# Finding the square that refutes an approximate density matrix: 7 electrons in 6 orbitals of CH₂=CHCH₂···Cl···N=CH₂ with Cl 1.82 Å from C2 and 3.91 Å from N

The reacting complex CH₂=CHCH₂···Cl···N=CH₂, with Cl 1.82 Å from C2 and 3.91 Å from N, in a straight line. Bond lengths in Å: N–C11 1.25. We keep 7 electrons in 6 localized ROHF/6-31G orbitals of the doublet, and freeze the other 48. Filled in the mean field: 1 = sp(N), 2 = σ(Cl–C2), 3 = π(N–C11). Half filled: 4 = p(N). Empty: 5 = π*(N–C11), 6 = σ*(Cl–C2).

H = Σ h_pq E_pq + ½ Σ (pq|rs) (E_pq E_rs − δ_qr E_ps), where E_pq = a†_p↑ a_q↑ + a†_p↓ a_q↓. It is defined by these rounded integrals, in units of 10 millihartree, with h_pq = h_qp and (pq|rs) = (qp|rs) = (rs|pq). Any others are zero.
h11 = −312, h22 = −186, h33 = −252, h44 = −275, h55 = −224, h66 = −117, h12 = 1, h14 = 2, h16 = −2, h24 = −1, h26 = −8, h35 = −49, h46 = 2
(11|11) = 77, (11|22) = 12, (11|33) = 47, (11|44) = 62, (11|55) = 49, (11|66) = 12, (22|22) = 58, (22|33) = 11, (22|44) = 11, (22|55) = 11, (22|66) = 51, (33|33) = 49, (33|44) = 47, (33|55) = 51, (33|66) = 11, (44|44) = 64, (44|55) = 49, (44|66) = 11, (55|55) = 54, (55|66) = 10, (66|66) = 53
(13|13) = 5, (14|14) = 9, (15|15) = 6, (26|26) = 13, (34|34) = 2, (35|35) = 16, (45|45) = 2
(11|16) = 1, (11|26) = 2, (11|35) = 18, (11|46) = −1, (22|14) = −1, (22|35) = 1, (33|26) = 1, (33|35) = 4, (33|46) = −1, (44|16) = 1, (44|26) = 2, (44|35) = 14, (44|46) = −1, (55|26) = 1, (55|35) = 3, (55|46) = −1, (66|14) = −1, (66|26) = −5, (66|35) = 1
(13|15) = 5, (34|45) = 2

Proved bounds are rounded outwards. Means, estimates and other approximate numbers below are rounded one at a time, so a list of them can miss its exact total in the last digit, and one that shows as zero may just be small.

Several common approximations to the lowest energy E of 7 electrons aren't the energy of any state, so they can fall below E. When one does, its one- and two-electron density matrices must give a negative mean to some operator that is really nonnegative. The aim is to find a simple one, a square |A|² = A†A, since the same squares are what a rigorous lower bound would need.

## A trial state

H is small enough to diagonalize numerically, so we use the ground state and its energy to choose a short trial state, allowing up to six configurations and 20 determinants in all. For an upper bound, mix these configurations, where |22↑↑↓0⟩ means a†_1↑ a†_1↓ a†_2↑ a†_2↓ a†_3↑ a†_4↑ a†_5↓ acting on the vacuum, and so on:
φ1 = |222↑00⟩
φ2 = |220↑20⟩
φ3 = |202↑02⟩
φ4 = |22↑↑↓0⟩ − |22↑↓↑0⟩
φ5 = |022↑20⟩
φ6 = |22200↑⟩
The determinant |222↑00⟩ has the energy −2·312 − 2·186 − 2·252 − 275 + 77 + 58 + 49 + 4·12 + 4·47 + 2·62 + 4·11 + 2·11 + 2·47 − 2·5 − 9 − 2 = −1092. By the Slater–Condon rules, the lower triangle of ⟨φi|H + 1092|φj⟩ is
φ1: 0
φ2: 16, 71
φ3: 13, 0, 133
φ4: −4, 3, 0, 60
φ5: 6, 5, 0, 5, 124
φ6: −2, 0, 0, 0, 0, 64
Take ψ = 100 φ1 − 21 φ2 − 9 φ3 + 7 φ4 − 4 φ5 + 3 φ6. Then ⟨ψ|H + 1092|ψ⟩ = −54938 and ⟨ψ|ψ⟩ = 10645, so E ≤ −1092 − 54938/10645 ≤ −1097.16.

## Three approximations

For each excited configuration φk, let v be its matrix element with φ1, d its diagonal element in the matrix above, and s = ⟨φk|φk⟩. Second-order (Epstein–Nesbet) perturbation theory gives it the amplitude −v/d and lowers the energy by v²/d. Treating the excitations as independent solves each 2 × 2 problem with φ1 exactly, which lowers the energy by √((d/2s)² + v²/s) − d/2s. The coupled electron pair approximation CEPA(0) keeps the couplings between the excitations, and solves Σ_l K_kl t_l = −v_k, with K the excited configurations' block of the matrix above. Each excitation then lowers the energy by −v t. We confine all three methods to these configurations, which we picked from the single and double excitations of φ1 in the ground state.

| configuration | v | d | s | second order | independent | CEPA(0) t | −v t |
| --- | --- | --- | --- | --- | --- | --- | --- |
| φ2 | 16 | 71 | 1 | 3.61 | 3.44 | −0.2258 | 3.61 |
| φ3 | 13 | 133 | 1 | 1.27 | 1.26 | −0.098 | 1.27 |
| φ4 | −4 | 60 | 2 | 0.27 | 0.26 | 0.082 | 0.33 |
| φ5 | 6 | 124 | 1 | 0.29 | 0.29 | −0.043 | 0.26 |
| φ6 | −2 | 64 | 1 | 0.06 | 0.06 | 0.031 | 0.06 |

The energies are about −1097.50 from second-order perturbation theory, −1097.31 from independent excitations and −1097.53 from CEPA(0). Diagonalizing gives E ≈ −1097.33 (computed, not proved), so two of them are too low. Consider second-order perturbation theory.

## Its density matrices

For u = φ1 + t φk, and E₁ the energy of φ1, ⟨u|H − E₁|u⟩ is 2tv + t²d, which is −v²/d at t = −v/d. So the method's energy is Σ w ⟨u|H|u⟩ for these unnormalized vectors u and weights w, with the amplitudes rounded:
u1 = φ1 − 0.225 φ2, with w = 1
u2 = φ1 − 0.098 φ3, with w = 1
u3 = φ1 + 0.067 φ4, with w = 1
u4 = φ1 − 0.048 φ5, with w = 1
u5 = φ1 + 0.031 φ6, with w = 1
u6 = φ1, with w = −4.072472
The last weight makes Σ w ⟨u|u⟩ = 1. With these rounded amplitudes, taking the means of all one- and two-electron operators by the same rule gives the energy −1097.50 and the occupations (1.995, 1.981, 1.890, 0.999, 0.115, 0.020), after rounding. Only φ1 has a negative weight. So a square can be negative only if it is smaller on the other vectors, taken together, than on φ1, for their lengths.

## The search

Let P_pp = a_p↓ a_p↑ and P_pq = a_q↓ a_p↑ + a_p↓ a_q↑ remove singlet pairs, let R_pq = (√2 a_q↑ a_p↑, a_q↓ a_p↑ + a_q↑ a_p↓, √2 a_q↓ a_p↓) remove a triplet pair, and let S_pq = ½ a_p† σ a_q, with σ the Pauli matrices. Write P12 for P_pq with p = 1 and q = 2, and so on, and sum a vector's square over its components. Squares of the P and R make up the D condition, those of their adjoints the Q condition, and those of the E and S the G condition. In each of the six types P, R, P†, R†, E and S, start from an operator A that annihilates φ1, and an operator B that takes φ1, or another configuration, to the same place as A takes an excited configuration. The mean of |A + cB|² is least at c = −⟨A†B⟩/⟨B†B⟩, where it is ⟨A†A⟩ − ⟨A†B⟩²/⟨B†B⟩. To find such pairs, compute these means for every A that annihilates φ1 and every B of its type that doesn't, apart from the E_pp and S_pp.

Of the 41 pairs with |⟨A†B⟩| > 0.02 and ⟨B†B⟩ > 0.1, the table has the eight with the largest ⟨A†B⟩²/⟨B†B⟩, taking at most two of each type.

| A | B | ⟨A†A⟩ | ⟨A†B⟩ | ⟨B†B⟩ | least mean |
| --- | --- | --- | --- | --- | --- |
| P45 | P34 | 0.0709 | −0.1340 | 0.9439 | 0.0519 |
| P55 | P33 | 0.0529 | −0.2250 | 0.9404 | −0.0009 |
| P33† | P55† | 0.05063 | −0.22500 | 0.93809 | −0.0033 |
| R34† | R45† | 0.1653 | −0.2010 | 2.8172 | 0.1510 |
| E26 | E62 | 0.0192 | −0.1960 | 1.9798 | −0.0002 |
| E35 | E53 | 0.10574 | −0.45000 | 1.88068 | −0.0019 |
| S26 | S62 | 0.01441 | 0.14700 | 1.48487 | −0.0001 |
| S35 | S53 | 0.0793 | 0.3375 | 1.4105 | −0.0015 |

An operator can take part in several excitations, and then it needs a partner for each. So in each type, take up to ten operators from the leading pairs, and try every set of two to four of them that has an A and a B and is connected by means above 0.02 in size. The best set is the one whose matrix of means ⟨X†Y⟩ has the lowest eigenvalue, after a penalty for each extra operator. Of the 39 sets tried, here is the best in each type, unless it has only two operators, with the lower triangle of its matrix of means.

For removing a singlet pair:
P55: 0.0529
P35: 0.0000, 0.0091
P33: −0.2250, −0.0670, 0.9404
Before rounding, its lowest eigenvalue is about −0.0138.

For adding a singlet pair:
P11†: 0.0023
P33†: 0.0000, 0.0506
P35†: 0.0000, 0.0000, 0.0045
P55†: −0.0480, −0.2250, 0.0670, 0.9381
Before rounding, its lowest eigenvalue is about −0.0221.

## A negative square

Among the best sets of each type, the most negative eigenvalue is about −0.0221, and comes from adding a singlet pair. Rounding its eigenvector gives the square
|0.64 P11† + P33† − 0.82 P35† + 0.32 P55†|²
Its matrix elements ⟨u|·|u⟩ in u1, u2, u3, u4, u5 and u6 are about 0.00903, 0.10338, 0.07026, 0.08368, 0.10250 and 0.10240. With their weights these add up to about −0.04817, and exact arithmetic confirms that the sum is negative. In ψ, which is a real state, the same square has the mean 0.00155.

## Result

So it is proved that no state, pure or mixed, has these density matrices: they break the Q condition. The lowest eigenvalues of the whole D, Q and G matrices, in these operators, are about −0.0151, −0.0221 and −0.0168. Imposing all three conditions and minimizing gives a lower bound of about −1097.64 (computed, not proved), which is 0.14 below the approximate energy. So these squares rule out the method's density matrices, but this bound doesn't rule out its energy.

# The same method for 7 electrons in 6 orbitals of CH₂=CHCH₂···Cl···N=CH₂ with Cl 2.98 Å from C2 and 1.83 Å from N

The reacting complex CH₂=CHCH₂···Cl···N=CH₂, with Cl 2.98 Å from C2 and 1.83 Å from N, in a straight line. Bond lengths in Å: N–C11 1.25. We keep 7 electrons in 6 localized ROHF/6-31G orbitals of the doublet, and freeze the other 48. Filled in the mean field: 1 = sp(N), 2 = σ(Cl–N), 3 = π(N–C11). Half filled: 4 = sp(C2). Empty: 5 = π*(N–C11), 6 = σ*(Cl–N). Only the repulsion integrals that round to at least 20 millihartree in size are kept, and the mean field of the others is included in h.

H = Σ h_pq E_pq + ½ Σ (pq|rs) (E_pq E_rs − δ_qr E_ps), where E_pq = a†_p↑ a_q↑ + a†_p↓ a_q↓. It is defined by these rounded integrals, in units of 10 millihartree, with h_pq = h_qp and (pq|rs) = (qp|rs) = (rs|pq). Any others are zero.
h11 = −335, h22 = −304, h33 = −282, h44 = −117, h55 = −242, h66 = −262, h12 = −19, h16 = 8, h24 = −12, h26 = 55, h35 = −56, h46 = 20
(11|11) = 79, (11|22) = 45, (11|33) = 49, (11|44) = 12, (11|55) = 48, (11|66) = 50, (22|22) = 56, (22|33) = 38, (22|44) = 16, (22|55) = 37, (22|66) = 52, (33|33) = 51, (33|44) = 11, (33|55) = 51, (33|66) = 41, (44|44) = 54, (44|55) = 11, (44|66) = 17, (55|55) = 54, (55|66) = 40, (66|66) = 54
(12|12) = 3, (13|13) = 5, (15|15) = 5, (16|16) = 5, (26|26) = 16, (35|35) = 16
(11|24) = 3, (11|26) = −17, (11|35) = 18, (11|46) = −4, (22|12) = 4, (22|16) = −4, (22|24) = 2, (22|26) = −3, (22|35) = 10, (22|46) = −3, (33|24) = 3, (33|26) = −12, (33|35) = 5, (33|46) = −3, (44|24) = −2, (44|26) = 3, (44|46) = 4, (55|24) = 2, (55|26) = −12, (55|46) = −3, (66|12) = 3, (66|16) = −3, (66|24) = 2, (66|26) = −7, (66|35) = 12, (66|46) = −4
(12|16) = −4, (13|15) = 4, (24|26) = −2, (26|35) = −6, (26|46) = 2

Several common approximations to the lowest energy E of 7 electrons aren't the energy of any state, so they can fall below E.

## A trial state

H is small enough to diagonalize numerically, so we use the ground state and its energy to choose a short trial state, allowing up to six configurations and 20 determinants in all. For an upper bound, mix these configurations, where |222↑00⟩ means a†_1↑ a†_1↓ a†_2↑ a†_2↓ a†_3↑ a†_3↓ a†_4↑ acting on the vacuum, and so on:
φ1 = |222↑00⟩
φ2 = |220↑20⟩
φ3 = |202↑02⟩
φ4 = |2↑↑↑↓↓⟩ − |2↑↓↑↑↓⟩ − |2↓↑↑↓↑⟩ + |2↓↓↑↑↑⟩
φ5 = |022↑02⟩
φ6 = |022↑20⟩
The determinant |222↑00⟩ has the energy −2·335 − 2·304 − 2·282 − 117 + 79 + 56 + 51 + 4·45 + 4·49 + 2·12 + 4·38 + 2·16 + 2·11 − 2·3 − 2·5 = −1183. By the Slater–Condon rules, the lower triangle of ⟨φi|H + 1183|φj⟩ is
φ1: 0
φ2: 16, 75
φ3: 16, 0, 112
φ4: −24, −24, −24, 484
φ5: 5, 0, 3, 0, 111
φ6: 5, 5, 0, 0, 0, 119
Take ψ = 100 φ1 − 19 φ2 − 13 φ3 + 3 φ4 − 4 φ5 − 3 φ6. Then ⟨ψ|H + 1183|ψ⟩ = −65104 and ⟨ψ|ψ⟩ = 10591, so E ≤ −1183 − 65104/10591 ≤ −1189.14.

## Three approximations

| configuration | v | d | s | second order | independent | CEPA(0) t | −v t |
| --- | --- | --- | --- | --- | --- | --- | --- |
| φ2 | 16 | 75 | 1 | 3.4133 | 3.2707 | −0.200546 | 3.2087 |
| φ3 | 16 | 112 | 1 | 2.2857 | 2.2409 | −0.1346844 | 2.1550 |
| φ4 | −24 | 484 | 4 | 1.1901 | 1.1786 | 0.032964 | 0.7911 |
| φ5 | 5 | 111 | 1 | 0.2252 | 0.2248 | −0.0414 | 0.2070 |
| φ6 | 5 | 119 | 1 | 0.2101 | 0.2097 | −0.0336 | 0.1680 |

The energies are about −1190.32 from second-order perturbation theory, −1190.12 from independent excitations and −1189.53 from CEPA(0). Diagonalizing gives E ≈ −1189.88 (computed, not proved), so two of them are too low. Consider second-order perturbation theory.

## Its density matrices

For u = φ1 + t φk, and E₁ the energy of φ1, ⟨u|H − E₁|u⟩ is 2tv + t²d, which is −v²/d at t = −v/d. So the method's energy is Σ w ⟨u|H|u⟩ for these unnormalized vectors u and weights w, with the amplitudes rounded:
u1 = φ1 − 0.213 φ2, with w = 1
u2 = φ1 − 0.143 φ3, with w = 1
u3 = φ1 + 0.05 φ4, with w = 1
u4 = φ1 − 0.045 φ5, with w = 1
u5 = φ1 − 0.042 φ6, with w = 1
u6 = φ1, with w = −4.079607
With these rounded amplitudes, taking the means of all one- and two-electron operators by the same rule gives the energy −1190.32 and the occupations (1.992, 1.949, 1.899, 1.000, 0.104, 0.055), after rounding. Only φ1 has a negative weight. So a square can be negative only if it is smaller on the other vectors, taken together, than on φ1, for their lengths.

## The search

Of the 26 pairs with |⟨A†B⟩| > 0.02 and ⟨B†B⟩ > 0.1, the table has the eight with the largest ⟨A†B⟩²/⟨B†B⟩, taking at most two of each type.

| A | B | ⟨A†A⟩ | ⟨A†B⟩ | ⟨B†B⟩ | least mean |
| --- | --- | --- | --- | --- | --- |
| P55 | P33 | 0.0471 | −0.2130 | 0.9446 | −0.0009 |
| P66 | P22 | 0.0225 | −0.1430 | 0.9696 | 0.0014 |
| P22† | P66† | 0.0204 | −0.1430 | 0.9675 | −0.0007 |
| P33† | P55† | 0.0454 | −0.2130 | 0.9429 | −0.0027 |
| E26 | E62 | 0.0609 | −0.2860 | 1.9551 | 0.0191 |
| E35 | E53 | 0.1107 | −0.4260 | 1.9057 | 0.0155 |
| S26 | S62 | 0.0307 | 0.2145 | 1.4513 | −0.0010 |
| S35 | S53 | 0.0681 | 0.3195 | 1.4143 | −0.0041 |

Of the 39 sets tried, here is the best in each type, unless it has only two operators, with the lower triangle of its matrix of means.

For removing a singlet pair:
P55: 0.0471
P11: −0.0420, 0.9962
P33: −0.2130, 0.0000, 0.9446
Before rounding, its lowest eigenvalue is about −0.0025.

For adding a singlet pair:
P11†: 0.0038
P33†: 0.0000, 0.0454
P55†: −0.0420, −0.2130, 0.9429
Before rounding, its lowest eigenvalue is about −0.0098.

For moving an electron:
E26: 0.0609
E35: 0.0000, 0.1107
E53: 0.2000, −0.4260, 1.9057
E62: −0.2860, 0.2000, 0.0000, 1.9551
Before rounding, its lowest eigenvalue is about −0.0716.

## A negative square

Among the best sets of each type, the most negative eigenvalue is about −0.0716, and comes from moving an electron. Rounding its eigenvector gives the square
|−0.99 E26 + E35 + 0.32 E53 − 0.24 E62|²
Its matrix elements ⟨u|·|u⟩ in u1, u2, u3, u4, u5 and u6 are about 0.143325, 0.228365, 0.140082, 0.320415, 0.320203 and 0.320000. With their weights these add up to about −0.15308, and exact arithmetic confirms that the sum is negative. In ψ, which is a real state, the same square has the mean 0.02864.

## Result

So it is proved that no state, pure or mixed, has these density matrices: they break the G condition. The lowest eigenvalues of the whole D, Q and G matrices, in these operators, are about −0.0036, −0.0123 and −0.0716. Imposing all three conditions and minimizing gives a lower bound of about −1190.36 (computed, not proved), which is 0.04 below the approximate energy. So these squares rule out the method's density matrices, but this bound doesn't rule out its energy.